The vorticity at which a superconducting disc nucleates in a non-uniform field

The linearized Ginzburg–Landau operator H = (−i∇ − A)² acts on the continuum disc r < 1, with ∂ψ/∂r = −2ψ at r = 1. The field is B = −2 + 4r², so A_φ = −r + r³. Which angular factor e^(imφ) has the lowest level E, and what is E?

Bounds are rounded outwards (lower ones down, upper ones up). Gaps come from the printed numbers.

The enclosed flux is Φ = −r² + r⁴ quanta, and sector m has the potential (m − Φ)²/r². Since −0.25 ≤ Φ ≤ 0, any m < −1 or m > 0 has a higher potential everywhere than the nearer of those two, and can't be lowest. Put x = r² and write the radial function as r^|m| f(x). For f > 0 obeying the boundary conditions, a sector's lowest level lies within the range of Hf/f (Barta). When its numerator and denominator are expanded in x^j(1 − x)^(n − j), with n the larger degree, Hf/f is a weighted mean of the ratios of their coefficients. Numerical solutions suggest separating the sectors at 5.

m = 0: Hf = −4x f″ − 4f′ + (x − 2x² + x³)f, with f′(1) = −f(1).
  f = 2 − x, f′ = −1,
  Hf/f = (4 + 2x − 5x² + 4x³ − x⁴)/(2 − x).
The ratios are 4/2 ≈ 2.00, 18/7 ≈ 2.57, 25/9 ≈ 2.78, 16/5 ≈ 3.20, 4/1 ≈ 4.00, all below 5.

m = −1: Hf = −4x f″ − 8f′ − (2 − 3x + 2x² − x³)f, with f′(1) = −(3/2)f(1).
  f = 13 − 12x + 3x², f′ = −12 + 6x,
  Hf/f = (70 − 9x − 68x² + 46x³ − 18x⁴ + 3x⁵)/(13 − 12x + 3x²).
The ratios are 70/13 ≈ 5.38, 341/53 ≈ 6.43, 596/85 ≈ 7.01, 488/67 ≈ 7.28, 184/26 ≈ 7.08, 24/4 ≈ 6.00, all above 5.

So the ground state has m = 0. Polynomials fitted to flatten Hf/f about the numerical energies, checked exactly, for it and for m = −1, which lies about 3.96 higher:
degree | E ≥ | E ≤ | m = −1 level ≥ | ≤ | E's gap/splitting | seconds
3 | 2.592 | 2.689 | 6.47 | 6.71 | 0.024 | 0.009
4 | 2.643 | 2.659 | 6.592 | 6.629 | 0.0040 | 0.01
6 | 2.651423 | 2.651485 | 6.61069 | 6.61099 | 1.6e-5 | 0.02
8 | 2.65145484 | 2.65145555 | 6.6108413 | 6.6108433 | 1.8e-7 | 0.02

The candidate sectors' lowest levels are about 6.611 (m = −1) and 2.651 (m = 0).

The lowest sector as B is scaled:
factor | m | lower | upper
0.3 | 0 | 2.5666 | 2.5667
0.55 | 0 | 2.5864 | 2.5865
0.85 | 0 | 2.6255 | 2.6256
1 | 0 | 2.6514 | 2.6515
1.1 | 0 | 2.6710 | 2.6711